Two-electron density-matrix bounds for PH⁺, (3e, 6o)

The bond length is set to 1.44 Å. H is the Coulomb Hamiltonian of 3 electrons in the 6 natural orbitals of a ²B₁ CASSCF/def2-SVP solution, with 6 inner orbitals (4 a₁, 1 b₁, 1 b₂) kept full. This finite model is defined by its integrals in double precision, and its lower bounds say nothing about the continuum.

Orbitals (C2v labels; main atomic weights; outer means beyond the valence shells):
1 (a₁): σ; P 3p 45%, H 1s 44%
2 (b₁): P 3pπ
3 (a₁): σ*; H 1s 53%, P 3p 36%
4 (b₂): partly outer π
5 (a₁): outer σ
6 (a₂): outer P dδ

The determinant Φ with occupations |210000⟩ and unpaired spins up lies at −340.8153 hartree. E is H's lowest doublet eigenvalue, in millihartree (mEh) from there, and −E will be called the correlation energy. How closely does each positivity condition bound E, and what does it forbid?

Energy bounds are rounded outwards (lower ones down, upper ones up). The gaps and percentages that follow come from the printed numbers, and are rounded up where marked ≤ and down where marked ≥.

⟨H⟩ is linear in the one- and two-electron density matrices (the moments), so its minimum under conditions that every state obeys is a lower bound, here certified in interval arithmetic. The minimizing moments are called the optimum. With annihilators a, occupations n = a†a and their total N, ⟨B†B⟩ ≥ 0 for any linear combination B of monomials aa (D), a†a† (Q) or a†a (G). For aaa (T1) or a†aa (T2), the three-electron terms cancel in ⟨B†B + BB†⟩ ≥ 0. With S_z = S = 1/2, the sum rules are ⟨X(N↑ − 2)⟩ = ⟨X(N↓ − 1)⟩ = ⟨XS₊⟩ = 0 for X = 1 or a†a. They fix 1 ↑↑, 2 ↑↓ and 0 ↓↓ electron pairs, and 6, 20 and 10 hole pairs. The 276 distinct moments fill blocks of these sizes.
operators | A₁ | A₂ | B₁ | B₂
D, Q, ΔS_z = 0 | 12 | 8 | 8 | 8
D, Q, ΔS_z = ±1 | 3 | 4 | 4 | 4
G, ΔS_z = 0 | 24 | 16 | 16 | 16
G, ΔS_z = ±1 | 12 | 8 | 8 | 8
T1, ΔS_z = ±1/2 | 21 | 23 | 23 | 23
T1, ΔS_z = ±3/2 | 2 | 6 | 6 | 6
T2, ΔS_z = ±1/2 | 81 | 75 | 75 | 75
T2, ΔS_z = ±3/2 | 21 | 23 | 23 | 23

H couples Φ by V = 147 mEh to a function with occupations |012000⟩ that lies Δ = 1430 above it, so those two alone reach about Δ/2 − √(V² + Δ²/4) = −15. Full CI (17 ²B₁ functions) gives a state Ψ with the leading weights |210000⟩ 0.982, |012000⟩ 0.0096, |010200⟩ 0.0033, |010020⟩ 0.0022, |111000⟩ 0.0017, |100101⟩ 0.0010 and occupations 1.967, 0.999, 0.021, 0.008, 0.004, 0.001. Ψ proves E ≤ −27.4707 and is numerically exact, so a lower bound's gap to that is its own slack. Among cheaper upper bounds, CISD (13 functions) gives −27.444, with excitations counted by orbital occupations.

In the ladder, Pauli caps each spin orbital at one electron. An eigenvalue is the least value of a condition's mean square over B with coefficients of norm 1, and the last column has those below −10⁻⁵ of the next two conditions, at each optimum.
conditions | E ≥ | gap | gap over −E | seconds | eigenvalues
D | −49.0 | 21.5293 | 78% | 0.04 | Q −0.24, G −0.29
D+Pauli | −49.0 | 21.5293 | 78% | 0.04 | Q −0.24, G −0.29
DQ | −32.50 | 5.0293 | 18% | 0.06 | G −0.015, T1 −0.014
DG | −27.4945 | 0.0238 | 0.087% | 0.08 | T1 −0.00002
DQG | −27.4945 | 0.0238 | 0.087% | 0.1 | T1 −0.00002, T2 −0.00008
DQG+T1 | −27.4881 | 0.0174 | 0.063% | 0.2 | T2 −0.00006
DQG+T2 | −27.4708 | 0.0001 | ≤ 0.00037% | 0.6 | –
DQG+T1+T2 | −27.4708 | 0.0001 | ≤ 0.00037% | 0.6 | –

The D+Pauli optimum violates Q, for example on orbital 2 [P 3pπ]. For B = a†₂↑a†₂↓, B†B = (1−n₂↑)(1−n₂↓) = 1 − n₂↑ − n₂↓ + n₂↑n₂↓ has the mean 0.001 in Ψ, but −0.160 in that optimum. In all, Q closes 77% of the D+Pauli gap. Imposing this inequality alone gives E ≥ −42.83, or 37% of the gain from Q.

The DQ optimum violates G, for example on orbital 1 [σ]. For B = a†₁↑a₁↓, B†B = (1−n₁↑)n₁↓ = n₁↓ − n₁↑n₁↓ has the mean 0.001 in Ψ, but −0.003 in that optimum. In all, G closes 99.5% of the DQ gap. Imposing this inequality alone gives E ≥ −32.44, or 1.2% of the gain from G.

Q adds next to nothing to DG.

The DQG optimum violates T1, for example on orbitals 1 [σ], 2 [P 3pπ], 3 [σ*], 4 [partly outer π], 5 [outer σ] and 6 [outer P dδ]. Take B₁ = a₆↑a₄↓a₄↑, B₂ = a₅↑a₄↑a₂↓, B₃ = a₄↑a₃↑a₂↓ and B₄ = a₄↑a₂↑a₁↓ (braces are anticommutators).
rounded mean of | Ψ | DQG
{B₁†, B₁} = n₄↑n₄↓n₆↑ + (1−n₄↑)(1−n₄↓)(1−n₆↑) = 1 − n₄↑ − n₄↓ − n₆↑ + n₄↑n₄↓ + n₄↑n₆↑ + n₄↓n₆↑ | 0.995623 | 0.995615
{B₂†, B₂} = n₂↓n₄↑n₅↑ + (1−n₂↓)(1−n₄↑)(1−n₅↑) | 0.992926 | 0.992919
{B₃†, B₃} = n₂↓n₃↑n₄↑ + (1−n₂↓)(1−n₃↑)(1−n₄↑) | 0.985186 | 0.985193
{B₄†, B₄} = n₁↓n₂↑n₄↑ + (1−n₁↓)(1−n₂↑)(1−n₄↑) | 0.001808 | 0.001792
{B₁†, B₂} = −[n₄↑ + (1−n₄↑)]a†₄↓a†₆↑a₅↑a₂↓ = −a†₄↓a†₆↑a₅↑a₂↓ | 0.000202 | 0.000204
{B₁†, B₃} = [n₄↑ + (1−n₄↑)]a†₄↓a†₆↑a₃↑a₂↓ = a†₄↓a†₆↑a₃↑a₂↓ | 0.000839 | 0.000845
{B₁†, B₄} = [n₄↑ + (1−n₄↑)]a†₄↓a†₆↑a₂↑a₁↓ = a†₄↓a†₆↑a₂↑a₁↓ | −0.025056 | −0.025243
{B₂†, B₃} = −[n₂↓n₄↑ − (1−n₂↓)(1−n₄↑)]a†₅↑a₃↑ = (1 − n₂↓ − n₄↑)a†₅↑a₃↑ | 0.000145 | 0.000154
{B₂†, B₄} = −[n₄↑ + (1−n₄↑)]a†₂↓a†₅↑a₂↑a₁↓ = −a†₂↓a†₅↑a₂↑a₁↓ | −0.007956 | −0.008000
{B₃†, B₄} = [n₄↑ + (1−n₄↑)]a†₂↓a†₃↑a₂↑a₁↓ = a†₂↓a†₃↑a₂↑a₁↓ | −0.032841 | −0.032838
For B = 3B₁ + B₂ + 4B₃ + 116B₄, the last column gives ⟨B†B + BB†⟩ = 9×0.995615 + 0.992919 + 16×0.985193 + 13456×0.001792 + 6×0.000204 + 24×0.000845 − 696×0.025243 + 8×0.000154 − 232×0.008000 − 928×0.032838 = −0.046362, against 0.306249 in Ψ. In all, T1 closes 27% of the DQG gap. Imposing this 4×4 block alone gives E ≥ −27.4943, or 3.1% of the gain from T1.

The DQG optimum violates T2, for example on orbitals 1 [σ], 2 [P 3pπ], 4 [partly outer π] and 6 [outer P dδ]. Take B₁ = a†₁↓a₆↑a₄↑ and B₂ = a†₄↓a₄↑a₂↑.
rounded mean of | Ψ | DQG
{B₁†, B₁} = (1−n₁↓)n₄↑n₆↑ + n₁↓(1−n₄↑)(1−n₆↑) = n₁↓ − n₁↓n₄↑ − n₁↓n₆↑ + n₄↑n₆↑ | 0.98237 | 0.98235
{B₂†, B₂} = n₂↑n₄↑(1−n₄↓) + (1−n₂↑)(1−n₄↑)n₄↓ | 0.00065 | 0.00062
{B₁†, B₂} = [n₄↑ + (1−n₄↑)]a†₄↓a†₆↑a₂↑a₁↓ = a†₄↓a†₆↑a₂↑a₁↓ | −0.02506 | −0.02524
In the last column the cross term's size exceeds the Cauchy–Schwarz limit √(0.98235×0.00062) = 0.02468. For B = B₁ + 35B₂, ⟨B†B + BB†⟩ = 0.98235 + 1225×0.00062 − 70×0.02524 = −0.02495, against 0.02442 in Ψ. In all, T2 closes 99.6% of the DQG gap. Imposing this 2×2 block alone gives E ≥ −27.4897, or 20% of the gain from T2. All of T2 on these 4 orbitals gives E ≥ −27.4734, or 89% of that gain.

T2 closes 99.4% of the DQG+T1 gap. Its eigenvalue −0.00006 at that optimum belongs to B = 0.46 a†₅↑a₄↑a₁↑ + 0.37 a†₃↓a₄↓a₁↑ − 0.30 a†₁↓a₄↓a₁↑ − 0.30 n₆↑a₄↑ + 0.27 n₄↓a₄↑ + …

The optima's moments, here and above, are uncertified. In this selection, n with no arrow counts both spins.
rounded mean of | Ψ | DQG+T1+T2 | DQG+T1 | DQG | DQ
n₁ | 1.967 | 1.967 | 1.967 | 1.967 | 1.966
n₂ | 0.999 | 0.999 | 0.999 | 0.999 | 0.992
n₃ | 0.021 | 0.021 | 0.021 | 0.021 | 0.021
n₄ | 0.008 | 0.008 | 0.008 | 0.008 | 0.010
n₅ | 0.004 | 0.004 | 0.004 | 0.004 | 0.005
n₆ | 0.001 | 0.001 | 0.001 | 0.001 | 0.005
a†₃↑a†₃↓a₁↓a₁↑ | −0.097 | −0.097 | −0.097 | −0.097 | −0.098
a†₄↑a†₄↓a₁↓a₁↑ | −0.057 | −0.057 | −0.057 | −0.057 | −0.071
a†₅↑a†₅↓a₁↓a₁↑ | −0.046 | −0.046 | −0.046 | −0.046 | −0.049

So −27.4708 ≤ E ≤ −27.4707. CISD provably holds at least 27.444/27.4945 ≥ 99.8% of the correlation energy by DQG, and 27.444/27.4708 ≥ 99.9% by DQG+T1+T2.